Free energy of the Blume–Capel model on a two-dimensional net with coordination 3, 4, 5 and 6

The infinite net has sites A, B, C and D in each cell (x,y). The bonds are A–B, A–B(1,0), A–D, A–D(0,−1), B–C, B–D, B–D(−1,0), C–D, C–D(−1,0) and their translates, where a bare letter means cell 0. Each site has a spin σ = +1, 0 or −1. The Boltzmann weight has a factor (4/5)^(σᵢσⱼ) for each bond. Z sums these weights on a box of N sites with free boundaries. Bound p = lim (ln Z)/N, which is −βf per site.

Bounds are rounded outwards (lower ones down, upper ones up). Gaps and percentages come from the printed numbers.

The best product state found is uniform. Its mean log weight is zero, so its entropy gives p ≥ 1.0986 (Gibbs–Bogoliubov).

Order the sites by y, then x, then letter, and write the weight as a product of one factor W per site, which depends on that site and on a few earlier ones, its shield. Summing over the last site turns its W into a number R(shield), and so on backwards, so each site multiplies Z by between min R and max R. Moving a positive factor from some sites in one W to their translates in another leaves p unchanged, and can make R more even. Each site is numbered 0, and its shield 1, 2, … is the first k of its list, but always includes those before the semicolon, with which it interacts.
A: D(0,−1); D(−1,0), A(−1,0), D(1,−1), D(2,−1), D(3,−1)
B: A, D(−1,0), A(−1,0); D(1,−1), D(2,−1), D(−2,0)
C: B, D(−1,0); A, D(1,−1), D(2,−1), D(−2,0)
D: C, B, A; D(1,−1), D(−1,0), D(2,−1)
Shield states are listed up to reversing all spins.

With nothing moved, only the sites that interact with site 0 matter.
A: W = (4/5)^(σ₀σ₁), so R(+) = 4/5 + 1 + 5/4 = 61/20, R(0) = 3.
B: W = (4/5)^(σ₀σ₁ + σ₀σ₂ + σ₀σ₃), so R(+++) = 0.512 + 1 + 1.953 = 3.465, R(++0) = R(+0+) = R(0++) = 0.640 + 1 + 1.563 = 3.203, R(+0−) = R(+−0) = R(0+−) = R(000) = 3 = 3.000, and otherwise R = 3.050.
C: W = (4/5)^(σ₀σ₁ + σ₀σ₂), so R(++) = 16/25 + 1 + 25/16 = 1281/400, R(+0) = R(0+) = 4/5 + 1 + 5/4 = 61/20, R(+−) = R(00) = 3.
D: W = (4/5)^(σ₀σ₁ + σ₀σ₂ + σ₀σ₃), so R(+++) = 0.512 + 1 + 1.953 = 3.465, R(++0) = R(+0+) = R(0++) = 0.640 + 1 + 1.563 = 3.203, R(+0−) = R(+−0) = R(0+−) = R(000) = 3 = 3.000, and otherwise R = 3.050.
Hence, rounding outwards, 3 × 3.000 × 3 × 3.000 ≤ e^(4p) ≤ 61/20 × 3.466 × 1281/400 × 3.466, and 1.098 ≤ p ≤ 1.192.

At k = 1, move factors from 1 of A to 0 of D; 2 of C to 0 of D; 2,3 of B to 0,3 of D; 1,2 of C to 0,2 of B; 2,3 of D to 0,1 of B and 1,2 of D to 0,1 of C.
A: W = (4/5)^(σ₀σ₁) · (55/56)^(σ₁²), so R(+) = 11/14 + 55/56 + 275/224 = 671/224, R(0) = 3.
B: W = (4/5)^(σ₀σ₁ + σ₀σ₂ + σ₀σ₃) · (18/19)^(σ₂σ₃) · (32/31)^(σ₀σ₂) · (29/28)^(σ₀σ₁), so R(+++) = 3.197, R(++0) = 3.146, R(++−) = 3.193, R(+0+) = 3.171, R(+00) = 3.035, R(+0−) = 3.001, R(+−+) = 0.847 + 1.056 + 1.315 = 3.218, R(+−0) = 3.000, R(+−−) = 1.1882 + 0.9474 + 0.7554 = 2.891, R(0++) = 3.007, R(0+0) = 3.037, R(0+−) = 3.168, R(00+) = 3.050, R(000) = 3.000.
C: W = (4/5)^(σ₀σ₁ + σ₀σ₂) · (55/56)^(σ₂²) · (31/32)^(σ₁σ₂) · (40/39)^(σ₀σ₁), so R(++) = 0.625 + 0.951 + 1.449 = 3.025, R(+0) = 0.8205 + 1 + 1.2188 ≈ 3.039, R(+−) = 1.040 + 1.014 + 0.988 = 3.042, R(0+) = 0.786 + 0.982 + 1.228 = 2.996, R(00) = 3 = 3.000.
D: W = (4/5)^(σ₀σ₁ + σ₀σ₂ + σ₀σ₃) · (56/55)^(2σ₀²) · (19/18)^(σ₀σ₃) · (28/29)^(σ₂σ₃) · (39/40)^(σ₁σ₂), so R(+++) = 3.275, R(++0) = 3.201, R(++−) = 3.185, R(+0+) = 3.235, R(+00) = R(0+0) = 3.125, R(+0−) = 3.076, R(+−+) = 0.930 + 1.062 + 1.304 = 3.296, R(+−0) = 3.152, R(+−−) = 1.216 + 0.990 + 0.867 = 3.073, R(0++) = 3.123, R(0+−) = 3.186, R(00+) = 3.103, R(000) = 3.073.
Hence, rounding outwards, 671/224 × 2.890 × 2.995 × 3.072 ≤ e^(4p) ≤ 3 × 3.218 × 3.043 × 3.297, and 1.094 ≤ p ≤ 1.144.

At k = 4, move factors from 1 of D to 0 of C; 1,2 of B to 0,2 of A; 1,3 of B to 0,3 of A; 2,3 of B to 0,3 of D; 1,2 of C to 0,2 of B; 2,3 of D to 0,1 of B; 1,2 of D to 0,1 of C and 1,3 of D to 0,3 of C.
A: W = (4/5)^(σ₀σ₁) · (39/38)^(σ₀σ₂) · (34/33)^(σ₀σ₃). The 41 sums run from R(000+) = 3 = 3.000 to R(+−−+) = 0.7566 + 1 + 1.3218 ≈ 3.078.
B: W = (4/5)^(σ₀σ₁ + σ₀σ₂ + σ₀σ₃) · (38/39)^(σ₁σ₂) · (33/34)^(σ₁σ₃) · (34/35)^(σ₂σ₃) · (30/29)^(σ₀σ₂) · (33/32)^(σ₀σ₁). The 41 sums run from R(000+) = 3 = 3.000 to R(+−−+) = 1.2800 + 1.0272 + 0.8243 ≈ 3.132.
C: W = (4/5)^(σ₀σ₁ + σ₀σ₂) · (56/55)^(σ₀²) · (29/30)^(σ₁σ₂) · (31/30)^(σ₀σ₁) · (35/34)^(σ₀σ₃). The 41 sums run from R(000+) = 2×1.018 + 1 = 3.036 to R(+−++) = 1.1204 + 1.0345 + 0.9902 ≈ 3.145.
D: W = (4/5)^(σ₀σ₁ + σ₀σ₂ + σ₀σ₃) · (55/56)^(σ₁²) · (35/34)^(σ₀σ₃ − σ₁σ₃) · (32/33)^(σ₂σ₃) · (30/31)^(σ₁σ₂). The 41 sums run from R(+00+) = 0.786 + 0.982 + 1.228 = 2.996 to R(0+−+) = 1.002 + 1.031 + 1.062 = 3.095.
Hence, rounding outwards, 3.000 × 3.000 × 3.036 × 2.995 ≤ e^(4p) ≤ 3.079 × 3.132 × 3.146 × 3.095, and 1.101 ≤ p ≤ 1.136.

Next, arbitrary moved factors are optimized for each side separately, the lower one by a local search. The upper bound is then the Markov entropy decomposition, which replaces the entropy per site by that of a site given its shield. Gaps are relative to Δ = p − 1.0986, the gain over uniformly random states, which is 0.0224 at the midpoint of the best bounds.
k | shield states | p ≥ | p ≤ | gap/Δ | time
1 | 35 | 1.110 | 1.131 | 94% | 0.1 s
2 | 38 | 1.111 | 1.130 | 85% | 0.1 s
3 | 56 | 1.1202 | 1.1219 | 7.6% | 0.07 s
4 | 164 | 1.12091 | 1.12113 | 0.98% | 0.1 s
5 | 488 | 1.120993 | 1.121053 | 0.27% | 0.3 s
6 | 1,460 | 1.1210196 | 1.1210256 | 0.027% | 3 s

The Bethe approximation, 1.1240, lies 13% of Δ above the best upper bound. At k = 5, the upper bound is 1.192 with nothing moved, 1.1629 with one-site factors, 1.121152 with pairs, 1.121054 with triples and 1.121053 with four-site factors, as with all factors.

The local distribution that attains the k = 6 upper bound has, uncertified, ⟨σᵢσⱼ⟩ = −0.086 and ⟨σᵢ²⟩ = 0.681, against 0 and 0.667 in the product state. With an added weight w^(σᵢ²) for each site, w = 100/101 gives p ≤ 1.1142646 and w = 101/100 gives p ≤ 1.1278084. As p is convex in ln w, with slope ⟨σᵢ²⟩, chords to p ≥ 1.1210196 prove 0.6788 ≤ ⟨σᵢ²⟩ ≤ 0.6823, averaged over sites.